Contact forces on a line: energy bounds for AAAABBB with masses 2 : 1

Particles on a continuous line, at zero total momentum, have H = Σpᵢ²/2mᵢ − Σgᵢⱼ δ(xᵢ − xⱼ), with ħ = 1, masses m_A = 2 and m_B = 1, and couplings g_AA = 0, g_AB = 1 and g_BB = 1. Like particles are bosons. Bound the bottom E of the spectrum of AAAABBB, and test its stability.

Bounds given as decimals are rounded outwards (lower ones down, upper ones up), and decimal values of ε down. Percentages come from the printed numbers.

Pairs. If the kinetic energy is shared out as Σaᵢⱼpᵢⱼ², with pᵢⱼ conjugate to xᵢ − xⱼ, each attractive pair contributes at least −g²/4a. With μ the reduced mass, the naive a = 1/(12μ) drops the pairs' overall motion, and Hall and Post's a = (mᵢ + mⱼ)/(2μΣm) does not. Their optimized version also mixes spectators' momenta into each pᵢⱼ (particles are numbered alphabetically). Percentages are gaps to the best upper bound, relative to its size.
The attractive pairs AB and BB get a = (1/8, 1/6) and E ≥ 12 × (−2) + 3 × (−3/2) = −57/2 (178%), or a = (9/44, 2/11) and E ≥ 12 × (−11/9) + 3 × (−11/8) = −451/24 (83%). With p₁₅ = (p₁ − p₅)/2 − (2/47)(p₂ + p₃ + p₄) and p₅₆ = (p₅ − p₆)/2, the shares can be a = (0.2830, 0.2892), rounded down, and E ≥ −13.20 (29%).

Orderings. Cut space into the orderings of the particles, and split each contact's g into shares y and y′ for the two orderings that meet there. In one ordering, give the particles numbers u that step up by y from left to right. Completing the squares |∂ᵢΨ + 2mᵢuᵢΨ|², with Σmu shifted to 0, absorbs those shares and leaves the energy ε = −2[Σmu² − (Σmu)²/Σm], so E ≥ min ε. One choice is y = g/2. Another is Barta's, 2mᵢuᵢ = −∂ᵢ ln ψ for ψ = exp(−Σκᵢⱼ|xᵢ − xⱼ|) with κ = μg, and then ε is ψ's local energy. Mirror images are counted together.
Here κ = 0 (AA), 2/3 (AB) and 1/2 (BB).
ordering | ε for y = g/2 | 2mu from ψ | its ε
AAAABBB | −59/11 | −2, −2, −2, −2, 5/3, 8/3, 11/3 | −47/3
AAABABB | −115/11 | −2, −2, −2, 1/3, −2/3, 8/3, 11/3 | −121/9
AAABBAB | −130/11 | −2, −2, −2, 1/3, 4/3, 2/3, 11/3 | −97/9
AAABBBA | −155/11 | −2, −2, −2, 1/3, 4/3, 7/3, 2 | −23/3
AABAABB | −103/11 | −2, −2, −1, −2/3, −2/3, 8/3, 11/3 | −13
AABABAB | −192/11 | −2, −2, −1, −2/3, 4/3, 2/3, 11/3 | −31/3
AABABBA | −20 | −2, −2, −1, −2/3, 4/3, 7/3, 2 | −65/9
AABBAAB | −133/11 | −2, −2, −1, 0, 2/3, 2/3, 11/3 | −85/9
AABBABA | −225/11 | −2, −2, −1, 0, 2/3, 7/3, 2 | −19/3
AABBBAA | −17 | −2, −2, −1, 0, 1, 2, 2 | −5
ABAAABB | −75/11 | −2, −7/3, −2/3, −2/3, −2/3, 8/3, 11/3 | −43/3
ABAABAB | −144/11 | −2, −7/3, −2/3, −2/3, 4/3, 2/3, 11/3 | −35/3
ABAABBA | −168/11 | −2, −7/3, −2/3, −2/3, 4/3, 7/3, 2 | −77/9
ABABAAB | −168/11 | −2, −7/3, −2/3, 0, 2/3, 2/3, 11/3 | −97/9
ABABABA | −24 | −2, −7/3, −2/3, 0, 2/3, 7/3, 2 | −23/3
ABBAAAB | −100/11 | −2, −7/3, −4/3, 2/3, 2/3, 2/3, 11/3 | −35/3
BAAAABB | −31/11 | −11/3, −2/3, −2/3, −2/3, −2/3, 8/3, 11/3 | −157/9
BAAABAB | −80/11 | −11/3, −2/3, −2/3, −2/3, 4/3, 2/3, 11/3 | −133/9
BAABAAB | −8 | −11/3, −2/3, −2/3, 0, 2/3, 2/3, 11/3 | −125/9
Halving is limited by ABABABA, where u = (0, 1/2, 1, 3/2, 2, 5/2, 3) and E ≥ −2[147/4 − (33/2)²/11] = −24 (134%). Barta's choice is limited by BAAAABB, and gives E ≥ −157/9 (70%).

Best shares. Maximizing min ε, with y + y′ ≥ g at each contact, is a convex problem, whose solution is rounded here. The last column compares its multipliers with the orderings' probabilities in the best one-term trial state, each rounded so that they add up to 1.
ordering | y | ε | probability
AAAABBB | 0, 0, 0, 0.98, 0.5, 0.5 | −10.56 | 0.049 / 0.037
AAABABB | 0, 0, 0.54, 0.02, 1.03, 0.5 | −10.45 | 0.055 / 0.045
AAABBAB | 0, 0, 0.59, 0.5, −0.03, 1.11 | −10.51 | 0.056 / 0.052
AAABBBA | 0, 0, 0.64, 0.5, 0.5, −0.11 | −10.53 | 0.048 / 0.060
AABAABB | 0, 0.14, 0.46, 0, 1.07, 0.5 | −10.52 | 0.058 / 0.050
AABABAB | 0, 0.16, 0.41, 0.61, −0.07, 1.14 | −10.41 | 0.060 / 0.059
AABABBA | 0, 0.2, 0.36, 0.68, 0.5, −0.14 | −10.48 | 0.053 / 0.067
AABBAAB | 0, 0.2, 0.5, 0.39, 0, 1.18 | −10.57 | 0.059 / 0.062
AABBABA | 0, 0.24, 0.5, 0.32, 0.73, −0.18 | −10.53 | 0.053 / 0.070
AABBBAA | 0, 0.27, 0.5, 0.5, 0.27, 0 | −10.49 | 0.024 / 0.035
ABAAABB | −0.24, 0.86, 0, 0, 1.1, 0.5 | −10.50 | 0.059 / 0.051
ABAABAB | −0.23, 0.84, 0, 0.66, −0.1, 1.16 | −10.57 | 0.063 / 0.060
ABAABBA | −0.21, 0.8, 0, 0.73, 0.5, −0.16 | −10.53 | 0.057 / 0.068
ABABAAB | −0.22, 0.8, 0.23, 0.34, 0, 1.2 | −10.62 | 0.062 / 0.063
ABABABA | −0.2, 0.76, 0.27, 0.27, 0.76, −0.2 | −10.34 | 0.029 / 0.036
ABBAAAB | −0.18, 0.5, 0.77, 0, 0, 1.21 | −10.45 | 0.060 / 0.060
BAAAABB | 1.24, 0, 0, 0, 1.13, 0.5 | −10.53 | 0.058 / 0.045
BAAABAB | 1.23, 0, 0, 0.71, −0.13, 1.18 | −10.53 | 0.064 / 0.052
BAABAAB | 1.22, 0, 0.29, 0.29, 0, 1.22 | −10.47 | 0.033 / 0.028
So E ≥ −10.62, and with six decimals in y, E ≥ −10.51 (2.4%, 0.2 s).

Upper bounds. The state exp(−Σ c × gap between neighbours) is continuous if each rate c depends only on the two groups that the gap separates, and an ordering then has weight Π1/c, as does its mirror image.
Barta's ψ has c = 2 (A|AAABBB), 11/3 (B|AAAABB), 4 (AA|AABBB), 13/3 (AB|AAABB), 19/3 (BB|AAAAB), 6 (AAA|ABBB), 5 (AAB|AABB), 17/3 (ABB|AAAB) and 8 (BBB|AAAA), and the weighted mean of its ε gives E ≤ −9.60. Rates (2.8, 3.2, 4.9, 4.8, 5.6, 6.4, 5.7, 6, 7.2) give −10.19, and a sum of six such terms gives −10.26 (5.5 s).

Result. The same method bounds the fragments, whose energies are the break-up thresholds. For the whole cluster, −10.51 ≤ E ≤ −10.26. The thresholds obey E(AAABBB) ≥ −7.75, E(AAAABB) ≥ −5.24, E(AABBB) + E(AA) ≥ −5.20 and E(AAABB) + E(AB) ≥ −4.10, and the rest are no lower than the last, so AAAABBB is stable by at least 2.5.